The mixture A₅B₄ in a one-dimensional trap, with Gaussian forces

Five bosons A of mass 3 and four bosons B of mass 1 move in ℝ, each with p²/2m + ½mx² (ħ = ω = 1). A pair at distance r has V = 0.4 exp(−r²) for AA, V = 0.4 exp(−r²) for AB and V = −0.4 exp(−r²) for BB. E is the ground-state energy.

Bounds, including those on the pairs' levels, are rounded outwards (lower ones down, upper ones up). The gap and percentages come from the printed numbers.

The total mass is 15 + 4 = 19. Post's identity makes H − 1/2 a sum of pair terms ½wp² + ½kr² + V, with k = mm′/19 and w = (m + m′)²/(19mm′). Bazley's projection certifies their levels.
pair | number | k | w | √(wk) | first order | level ≥
AA | 10 | 9/19 | 4/19 | 0.3158 | 0.1579 + 0.3098 | 0.4513
AB | 20 | 3/19 | 16/57 | 0.2105 | 0.1053 + 0.2619 | 0.3273
BB | 6 | 1/19 | 4/19 | 0.10526 | 0.0526 − 0.2309 | −0.2238
So E ≥ 0.5 + 10 × 0.4513 + 20 × 0.3273 − 6 × 0.2238 = 10.2162.

The internal kinetic energy of A₅ and B₄ can be reshared, since any normalized mix of pᵢ − P/N, pⱼ − P′/N′ and two species' relative momentum is conjugate to r, with P and P′ their total momenta. A share s from N bosons of total mass M gives like pairs w = 4s/M, and n unlike pairs √w = Σ√(s(N − 1)²/Mn) + √((M + M′)²/19MM′n). A gives 0.76 (was 15/19) to AA and 0.24 (was 4/19) to AB; B gives 0.3 (was 15/19) to AB and 0.7 (was 4/19) to BB (0.35 s to optimize).
pair | w, rounded down | √(wk) | first order | level ≥
AA | 0.76 × 4/15 ≥ 0.20266 | 0.3098 | 0.1549 + 0.3110 | 0.4494
AB | [√(0.24 × 4/75) + √(0.3 × 9/80) + √(19/1200)]² ≥ 0.17865 | 0.1680 | 0.0840 + 0.2784 | 0.3129
BB | 0.7 × 1 ≥ 0.70000 | 0.1919 | 0.0960 − 0.1856 | −0.1218
Now E ≥ 0.5 + 10 × 0.4494 + 20 × 0.3129 − 6 × 0.1218 = 10.5212.

From above take exp(−½Σar²), with a = 0.32 for AA, 0.053 for AB and 0.17 for BB. A pair has ⟨r²⟩ = (1/2)R and ⟨exp(−r²)⟩ = (1 + R)^(−1/2), where R is its resistance in a network of conductances a. Modes within A have stiffness 5 × 0.32 + 4 × 0.053 = 1.812 and within B have stiffness 5 × 0.053 + 4 × 0.17 = 0.945. Energies are rounded up.
pair | R | (1/4)a(1/m + 1/m′) | (1/4)kR | ⟨V⟩ | all such pairs
AA | 2/1.812 ≈ 1.104 | 0.0534 | 0.1308 | 0.2758 | 4.6000
AB | (4/5)/1.812 + (3/4)/0.945 + 1/1.060 ≈ 2.1785 | 0.0177 | 0.0860 | 0.2244 | 6.5620
BB | 2/0.945 ≈ 2.1164 | 0.0850 | 0.0279 | −0.2265 | −0.6816
With the centre of mass, E ≤ 10.9804.

So 10.5212 ≤ E ≤ 10.9804. The gap 0.4592 is 5.3% of the trial state's Σ|⟨V⟩| = 8.61, and resharing closed 40% of Post's. Gaussians of the unrounded widths overshoot the reshared levels by totals of 0.0310 for AA, 0.3600 for AB and 0.0353 for BB, leaving 0.0329 for the trial state's extra kinetic energy and rounding. Repulsion wins, as E is above the free 4.5.

Changing only AB gives:
V for AB | A's share to AB | Post | reshared | upper
−0.4 exp(−r²) | 0.74 | 0.064 | 0.354 | 0.421
0.2 exp(−r²) | 0.21 | 8.216 | 8.519 | 8.614
0.8 exp(−r²) | 0.54 | 12.718 | 12.922 | 15.016